Three-index conditions on a few orbitals: MgNC, (5e, 7o)

The model geometry is linear, with these bond lengths in Å: Mg–N 1.95; C–N 1.18. H is the Coulomb Hamiltonian of 5 electrons in the 7 natural orbitals of a ²A₁ CASSCF/cc-pVDZ solution, with 10 inner orbitals (8 a₁, 1 b₁, 1 b₂) kept full. This finite model is defined by its integrals in double precision, and its lower bounds say nothing about the continuum.

Orbitals (C2v labels; main atomic weights; outer means beyond the valence shells):
1 (b₁), 2 (b₂): π(C–N); N 2p 66%, C 2p 32%
3 (a₁): σ on Mg; Mg 3s 77%, Mg 3p 18%
4 (b₁), 5 (b₂): π*(C–N); C 2p 64%, N 2p 34%
6 (b₁), 7 (b₂): outer N pπ

The determinant Φ with occupations |2210000⟩ and unpaired spins up lies at −291.9394 hartree. E is H's lowest doublet eigenvalue, in millihartree (mEh) from there, and −E will be called the correlation energy. On which orbitals must T1 and T2′ be imposed to mend the DQG lower bound?

Energy bounds are rounded outwards (lower ones down, upper ones up). The gaps and percentages that follow come from the printed numbers.

⟨H⟩ is linear in the one- and two-electron density matrices (the moments), so its minimum under conditions that every state obeys is a lower bound, here certified in interval arithmetic. The minimizing moments are called the optimum. With annihilators a, occupations n = a†a and their total N, ⟨B†B⟩ ≥ 0 for any linear combination B of monomials aa (D), a†a† (Q) or a†a (G). For aaa (T1) or a†aa (T2), the three-electron terms cancel in ⟨B†B + BB†⟩ ≥ 0. T2′ is ⟨B†B + CC†⟩ ≥ 0, where C is of type a†aa and B adds single annihilators to it. With S_z = S = 1/2, the sum rules are ⟨X(N↑ − 3)⟩ = ⟨X(N↓ − 2)⟩ = ⟨XS₊⟩ = 0 for X = 1 or a†a.

Full CI (108 ²A₁ functions) gives a state Ψ with the leading weights |2210000⟩ 0.947, |1111100⟩ 0.020, |0212000⟩ 0.013, |2010200⟩ 0.013, |1110011⟩ 0.0030, |0210020⟩ 0.0015 and occupations 1.946, 1.946, 1.000, 0.048, 0.048, 0.006, 0.006. Ψ proves E ≤ −79.347 and is numerically exact, so a lower bound's gap to that is its own slack. DQG gives E ≥ −82.42 in 0.7 s, a gap of 3.073 mEh, or 3.9% of the correlation energy.

Restricted to k orbitals, T1 and T2′ are matrices with one row for each operator, or C(2k,3) + 2k C(2k,2) + 2k rows. The DQG optimum, with (uncertified) occupations 1.941, 1.941, 0.998, 0.052, 0.052, 0.007, 0.007, violates them by over 10⁻⁵ on 8 of the 21 pairs, 29 of the 35 triples and 35 of the 35 quadruples of orbitals. An eigenvalue is the least value of a condition's mean square over B with coefficients of norm 1. Each line below adds the conditions on one of the most violated sets to DQG, or on all sets of a size at once, as separate matrices.
orbitals | rows | lowest eigenvalue | E ≥ | DQG gap closed
{1,6} | 32 | −0.00017 | −82.42 | 0%
{2,7} | 32 | −0.00017 | −82.42 | 0%
{1,3,6} | 116 | −0.0017 | −82.28 | 4.6%
{2,3,7} | 116 | −0.0017 | −82.28 | 4.6%
{1,3,7} | 116 | −0.0014 | −82.32 | 3.3%
{1,2,4,5} | 288 | −0.0029 | −81.80 | 20%
{1,3,4,6} | 288 | −0.0017 | −82.26 | 5.2%
{2,3,5,7} | 288 | −0.0017 | −82.26 | 5.2%
{1,2,3,6} | 288 | −0.0017 | −82.25 | 5.5%
all pairs | 672 | – | −82.41 | 0.3%
all triples | 4060 | – | −82.10 | 10%

Now grow the best of those quadruples, 1, 2 [π(C–N)] and 4, 5 [π*(C–N)], by adding each time the orbital that exposes the lowest eigenvalue. The DQG optimum violates T1 on the set. Take B₁ = a₄↓a₂↓a₂↑ and B₂ = a₅↑a₂↓a₁↓ (braces are anticommutators).
rounded mean of | Ψ | DQG
{B₁†, B₁} = n₂↑n₂↓n₄↓ + (1−n₂↑)(1−n₂↓)(1−n₄↓) = 1 − n₂↑ − n₂↓ − n₄↓ + n₂↑n₂↓ + n₂↑n₄↓ + n₂↓n₄↓ | 0.0274 | 0.0302
{B₂†, B₂} = n₁↓n₂↓n₅↑ + (1−n₁↓)(1−n₂↓)(1−n₅↑) | 0.0075 | 0.0059
{B₁†, B₂} = [n₂↓ + (1−n₂↓)]a†₂↑a†₄↓a₅↑a₁↓ = a†₂↑a†₄↓a₅↑a₁↓ | −0.0131 | −0.0146
In the last column the cross term's size exceeds the Cauchy–Schwarz limit √(0.0302×0.0059) = 0.0133. For B = B₁ + 2B₂, ⟨B†B + BB†⟩ = 0.0302 + 4×0.0059 − 4×0.0146 = −0.0046, against 0.0050 in Ψ.
The DQG optimum violates T2′ on the set. Take B₁ = a†₂↓a₅↑a₁↑ and B₂ = a†₅↓a₅↑a₄↑.
rounded mean of | Ψ | DQG
{B₁†, B₁} = n₁↑(1−n₂↓)n₅↑ + (1−n₁↑)n₂↓(1−n₅↑) = n₂↓ − n₁↑n₂↓ + n₁↑n₅↑ − n₂↓n₅↑ | 0.0279 | 0.0295
{B₂†, B₂} = n₄↑n₅↑(1−n₅↓) + (1−n₄↑)(1−n₅↑)n₅↓ | 0.0069 | 0.0063
{B₁†, B₂} = [n₅↑ + (1−n₅↑)]a†₁↑a†₅↓a₄↑a₂↓ = a†₁↑a†₅↓a₄↑a₂↓ | −0.0131 | −0.0146
In the last column the cross term's size exceeds the Cauchy–Schwarz limit √(0.0295×0.0063) = 0.0136. For B = B₁ + 2B₂, ⟨B†B + BB†⟩ = 0.0295 + 4×0.0063 − 4×0.0146 = −0.0037, against 0.0031 in Ψ. With 288 rows on {1,2,4,5} (0.5 s), E ≥ −81.80: 20% of the DQG gap is closed.

Adding orbital 3, 6 or 7 would expose an eigenvalue of −0.00051, −0.0015 or −0.0015, so 6 [outer N pπ] is next. The previous optimum violates T1 on the enlarged set. Take B₁ = a₆↓a₆↑a₄↑ and B₂ = a₄↑a₁↓a₁↑.
rounded mean of | Ψ | optimum
{B₁†, B₁} = n₄↑n₆↑n₆↓ + (1−n₄↑)(1−n₆↑)(1−n₆↓) = 1 − n₄↑ − n₆↑ − n₆↓ + n₄↑n₆↑ + n₄↑n₆↓ + n₆↑n₆↓ | 0.9713 | 0.9700
{B₂†, B₂} = n₁↑n₁↓n₄↑ + (1−n₁↑)(1−n₁↓)(1−n₄↑) | 0.0020 | 0.0015
{B₁†, B₂} = [n₄↑ + (1−n₄↑)]a†₆↑a†₆↓a₁↓a₁↑ = a†₆↑a†₆↓a₁↓a₁↑ | −0.0377 | −0.0438
In the last column the cross term's size exceeds the Cauchy–Schwarz limit √(0.9700×0.0015) = 0.0381. For B = B₁ + 18B₂, ⟨B†B + BB†⟩ = 0.9700 + 324×0.0015 − 36×0.0438 = −0.1208, against 0.2621 in Ψ.
The previous optimum violates T2′ on the enlarged set. Take B₁ = a†₂↓a₆↑a₁↑, B₂ = a†₄↓a₄↑a₂↑ and B₃ = a†₅↓a₄↑a₁↑, with {B₁†, B₂} = 0.
rounded mean of | Ψ | optimum
{B₁†, B₁} = n₁↑(1−n₂↓)n₆↑ + (1−n₁↑)n₂↓(1−n₆↑) = n₂↓ − n₁↑n₂↓ + n₁↑n₆↑ − n₂↓n₆↑ | 0.01645 | 0.01693
{B₂†, B₂} = n₂↑n₄↑(1−n₄↓) + (1−n₂↑)(1−n₄↑)n₄↓ | 0.01248 | 0.01353
{B₃†, B₃} = n₁↑n₄↑(1−n₅↓) + (1−n₁↑)(1−n₄↑)n₅↓ | 0.00053 | 0.00042
{B₁†, B₃} = −[n₁↑ + (1−n₁↑)]a†₅↓a†₆↑a₄↑a₂↓ = −a†₅↓a†₆↑a₄↑a₂↓ | −0.00117 | −0.00246
{B₂†, B₃} = −[n₄↑ + (1−n₄↑)]a†₂↑a†₅↓a₄↓a₁↑ = −a†₂↑a†₅↓a₄↓a₁↑ | 0.00221 | 0.00200
For B = B₁ − B₂ + 6B₃, the last column gives ⟨B†B + BB†⟩ = 0.01693 + 0.01353 + 36×0.00042 − 12×0.00246 − 12×0.00200 = −0.00794, against 0.00745 in Ψ. With 580 rows on {1,2,4,5,6} (1 s), E ≥ −81.118: 42% of the DQG gap is closed.

Adding orbital 3 or 7 would expose an eigenvalue of −0.00053 or −0.0021, so 7 [outer N pπ] is next. The previous optimum violates T1 on the enlarged set. Take B₁ = a₇↓a₇↑a₅↑ and B₂ = a₅↑a₂↓a₂↑.
rounded mean of | Ψ | optimum
{B₁†, B₁} = n₅↑n₇↑n₇↓ + (1−n₅↑)(1−n₇↑)(1−n₇↓) = 1 − n₅↑ − n₇↑ − n₇↓ + n₅↑n₇↑ + n₅↑n₇↓ + n₇↑n₇↓ | 0.97126 | 0.97021
{B₂†, B₂} = n₂↑n₂↓n₅↑ + (1−n₂↑)(1−n₂↓)(1−n₅↑) | 0.00203 | 0.00181
{B₁†, B₂} = [n₅↑ + (1−n₅↑)]a†₇↑a†₇↓a₂↓a₂↑ = a†₇↑a†₇↓a₂↓a₂↑ | −0.03770 | −0.04442
In the last column the cross term's size exceeds the Cauchy–Schwarz limit √(0.97021×0.00181) = 0.04191. For B = B₁ + 19B₂, ⟨B†B + BB†⟩ = 0.97021 + 361×0.00181 − 38×0.04442 = −0.06434, against 0.27149 in Ψ.
The previous optimum violates T2′ on the enlarged set. For B = a†₆↑a₇↑a₂↑, {B†, B} = n₂↑(1−n₆↑)n₇↑ + (1−n₂↑)n₆↑(1−n₇↑) = n₆↑ − n₂↑n₆↑ + n₂↑n₇↑ − n₆↑n₇↑ has the mean 0.0002 in Ψ, but −0.0003 in that optimum. With 1,024 rows on {1,2,4,5,6,7} (2.9 s), E ≥ −79.589: 92% of the DQG gap is closed.

Orbital 3 [σ on Mg] comes last. With 1,652 rows on {1,2,3,4,5,6,7} (4.1 s), E ≥ −79.581: 92% of the DQG gap is closed, and 0.234 mEh (0.29% of the correlation energy) is left.

Leaving one orbital out loses part of the full gain, from DQG to T1 and T2′ on all orbitals:
orbital | occupation in Ψ | E ≥ | share of the full gain lost
1 [π(C–N)] | 1.946 | −81.90 | 82%
2 [π(C–N)] | 1.946 | −81.90 | 82%
3 [σ on Mg] | 1.000 | −79.589 | 0.3%
4 [π*(C–N)] | 0.048 | −81.72 | 75%
5 [π*(C–N)] | 0.048 | −81.72 | 75%
6 [outer N pπ] | 0.006 | −81.041 | 51%
7 [outer N pπ] | 0.006 | −81.041 | 51%

So 6 of the 7 orbitals, with 62% of the rows, bring 99.7% of what all 7 gain.